Cluster expansion of a lattice gas on the cation lattice of the Th₃P₄ structure type: how to share the energy among clusters

The infinite cation lattice of the Th₃P₄ structure type has sites (1,0,−2), (−2,1,0), (2,3,0), (0,−2,1), (3,0,2), (0,2,3), repeated with periods (4,4,4), (4,−4,4) and (−4,4,4), with metric R² = x² + y² + z². Each site has an occupation n = 0 or 1, and H = Σ V nᵢnⱼ + Σ W nᵢnⱼnₖ − Σ μ nᵢ, counting each pair once, with couplings labelled by symmetry class. W₁ acts on every image of the equilateral triangle (1,0,−2), (−2,1,0), (0,−2,1) (4/3 per site). W₂ acts on every image of the triangle (1,0,−2), (−2,1,0), (2,3,0) (4 per site).

class | R² | example | pairs per site
1 | 14 | (−2,1,0) to (0,−2,1) | 4
2 | 20 | (−2,1,0) to (2,3,0) | 2

Bound the ground-state energy per site, E₀, for (V₁, V₂, W₁, W₂, μ) = (6, −3, −3, 2, 46), (5, 4, 1, 1, 8) and (12, 7, −6, −2, 71).

Lower bounds given as decimals are rounded down. Gaps come from the printed bounds.

With spatial averages θ = ⟨n⟩, P = ⟨nᵢnⱼ⟩ and T = ⟨nᵢnⱼnₖ⟩, the energy per site is E = 4V₁P₁ + 2V₂P₂ + (4/3)W₁T₁ + 4W₂T₂ − μθ. If a cluster's energy ε averages to E over its symmetry images, then E₀ ≥ min ε. Equal shares divide each coefficient by the number of such terms in the cluster. Optimized shares, from a linear program, move weight between terms that are congruent under the lattice's symmetries. Consistent marginals also allow differences of congruent products that are not in H, which average to zero too. Every bound is checked exactly on all states. The clusters need not be nested, and a site's letter also stands for its value.

sites | cluster | terms in θ, P₁, P₂, T₁, T₂ | states up to symmetry
6 | a (1,0,−2), b (−2,1,0), c (2,3,0), d (0,−2,1), e (3,0,2), f (0,2,3) | 6, 9, 3, 2, 3 | 24
7 | a (1,0,−2), b (4,−2,−1), c (−2,1,0), d (6,1,0), e (2,3,0), f (0,−2,1), g (3,0,2) | 7, 10, 4, 2, 6 | 72
9 | a (1,0,−2), b (−1,4,−2), c (4,−2,−1), d (−2,1,0), e (2,3,0), f (0,−2,1), g (3,0,2), k (0,2,3), l (−2,−1,4) | 9, 15, 6, 2, 12 | 176
11 | a (4,2,−3), b (1,0,−2), c (−1,4,−2), d (4,−2,−1), e (−2,1,0), f (6,1,0), g (2,3,0), k (0,−2,1), l (3,0,2), m (5,4,2), o (0,2,3) | 11, 20, 8, 4, 14 | 1056

The 6-site cluster can be checked by hand. The table below lists its states up to symmetry, with their sums of the terms in θ, P₁, P₂, T₁, T₂, and their energies.
For (6, −3, −3, 2, 46), equal shares for (θ, P₁, P₂, T₁, T₂) are (−23/3, 8/3, −2, −2, 8/3), which gives ε₁ ≥ −77/3. Adding cef − abd, which averages to 0, gives ε₁′ ≥ −74/3.
For (5, 4, 1, 1, 8), equal shares are (−4/3, 20/9, 8/3, 2/3, 4/3), which gives ε₂ ≥ −8/3.
For (12, 7, −6, −2, 71), equal shares are (−71/6, 16/3, 14/3, −4, −8/3), which gives ε₃ ≥ −28. Adding −(4/9)(ce + cf + ef) + (4/9)(ab + ad + bd), which averages to 0, gives ε₃′ ≥ −80/3.

abcdef | sums of its terms | 3ε₁ | 3ε₁′ | 9ε₂ | 6ε₃ | 18ε₃′
000000 | 0, 0, 0, 0, 0 | 0 | 0 | 0 | 0 | 0
000001 | 1, 0, 0, 0, 0 | −23 | −23 | −12 | −71 | −213
000011 | 2, 1, 0, 0, 0 | −38 | −38 | −4 | −110 | −338
000100 | 1, 0, 0, 0, 0 | −23 | −23 | −12 | −71 | −213
000101 | 2, 0, 1, 0, 0 | −52 | −52 | 0 | −114 | −342
000110 | 2, 1, 0, 0, 0 | −38 | −38 | −4 | −110 | −330
000111 | 3, 2, 1, 0, 0 | −59 | −59 | 28 | −121 | −371
001011 | 3, 3, 0, 1, 0 | −51 | −48 | 30 | −141 | −447
001100 | 2, 0, 0, 0, 0 | −46 | −46 | −24 | −142 | −426
001101 | 3, 1, 1, 0, 0 | −67 | −67 | 8 | −153 | −467
001110 | 3, 2, 0, 0, 0 | −53 | −53 | 4 | −149 | −455
001111 | 4, 4, 1, 1, 0 | −72 | −69 | 62 | −152 | −480
010100 | 2, 1, 0, 0, 0 | −38 | −38 | −4 | −110 | −322
010101 | 3, 2, 1, 0, 1 | −51 | −51 | 40 | −137 | −403
010110 | 3, 2, 0, 0, 0 | −53 | −53 | 4 | −149 | −439
010111 | 4, 4, 1, 0, 1 | −58 | −58 | 68 | −144 | −432
011100 | 3, 1, 1, 0, 0 | −67 | −67 | 8 | −153 | −451
011101 | 4, 3, 2, 0, 1 | −72 | −72 | 72 | −148 | −444
011110 | 4, 3, 1, 0, 0 | −74 | −74 | 36 | −160 | −480
011111 | 5, 6, 2, 1, 1 | −77 | −74 | 126 | −147 | −457
110100 | 3, 3, 0, 1, 0 | −51 | −54 | 30 | −141 | −399
110101 | 4, 4, 1, 1, 1 | −64 | −67 | 74 | −168 | −480
110111 | 5, 6, 2, 1, 2 | −69 | −72 | 138 | −163 | −473
111111 | 6, 9, 3, 2, 3 | −72 | −72 | 228 | −150 | −450

For (6, −3, −3, 2, 46), take vacancies only at (6,1,0), (2,3,0), (0,−2,1), (−5,0,2), (−3,4,2), (4,2,5), with periods (8,8,0), (8,0,8), (0,8,8) (24-site cell, space group I-4). Its moments (θ, P₁, P₂, T₁, T₂) are (3/4, 1/2, 13/24, 1/4, 7/24), so E₀ ≤ −293/12. The table gives a lowest state of each cluster under equal shares, and its lower bounds. Gaps, in brackets, are relative to the ordering energy (a uniformly random configuration’s energy minus this one’s), −18 + 293/12 = 77/12. An entry “same” repeats the bound to its left.

sites | lowest state | equal | optimized | marginals
6 | 011111 | −77/3 (19%) | −74/3 (3.9%) | same
7 | 0111110 | −2279/70 (127%) | −49/2 (1.3%) | same
9 | 011111001 | −389/15 (24%) | −49/2 (1.3%) | −220/9 (0.43%)
11 | 11110001111 | −28.469 (63%) | −49/2 (1.3%) | −220/9 (0.43%)

So −220/9 ≤ E₀ ≤ −293/12. On 6 sites equal shares pick 011111, which, averaged over the cluster's symmetries, gives ⟨abd⟩ = 0 but ⟨cef⟩ = 1, although these are congruent. On 9 sites optimized shares still allow 011111101 (1/2), 011111110 (1/4) and 100111101 (1/4), which give ⟨aek⟩ = 5/12 but ⟨ace⟩ = 1/3.

For (5, 4, 1, 1, 8), take particles only at (4,2,−3), (−1,4,−2), (2,−5,0), (5,4,2), (0,2,3), (6,−1,4), with periods (8,8,0), (8,0,8), (0,8,8) (24-site cell, space group I-4). Its moments are (1/4, 0, 1/24, 0, 0), so E₀ ≤ −5/3. Gaps, in brackets, are relative to the ordering energy, 11/3 + 5/3 = 16/3.

sites | lowest state | equal | optimized | marginals
6 | 001100 | −8/3 (19%) | same | same
7 | 0000110 | −16/7 (12%) | −2 (6.3%) | same
9 | 001010001 | −8/3 (19%) | −2 (6.3%) | −16/9 (2.1%)
11 | 00110000011 | −32/11 (23%) | −2 (6.3%) | −16/9 (2.1%)

So −16/9 ≤ E₀ ≤ −5/3. On 7 sites equal shares pick 0000110, which gives ⟨e⟩ = 1 but ⟨a⟩ = 0. On 9 sites optimized shares still allow 000011000 (3/4) and 011000001 (1/4), which give ⟨ak⟩ = 1/4 but ⟨bk⟩ = 0.

For (12, 7, −6, −2, 71), take vacancies only where x − z ≡ 1, 7, 10 mod 16 (12-site cell, space group P1). Its moments are (3/4, 25/48, 1/2, 5/16, 7/24), so E₀ ≤ −313/12. Gaps, in brackets, are relative to the ordering energy, −22 + 313/12 = 49/12.

sites | lowest state | equal | optimized | marginals
6 | 110101 | −28 (47%) | −80/3 (14%) | same
7 | 0111110 | −2143/70 (111%) | −105/4 (4.1%) | same
9 | 011010111 | −482/15 (148%) | −105/4 (4.1%) | −235/9 (0.68%)
11 | 10110001011 | −1473/44 (181%) | −105/4 (4.1%) | −235/9 (0.68%)

So −235/9 ≤ E₀ ≤ −313/12. On 6 sites equal shares pick 110101, which gives ⟨ab⟩ = 1 but ⟨ce⟩ = 0.

The linear programs for the two largest clusters took 0.07 s on 9 sites and 0.5 s on 11 sites.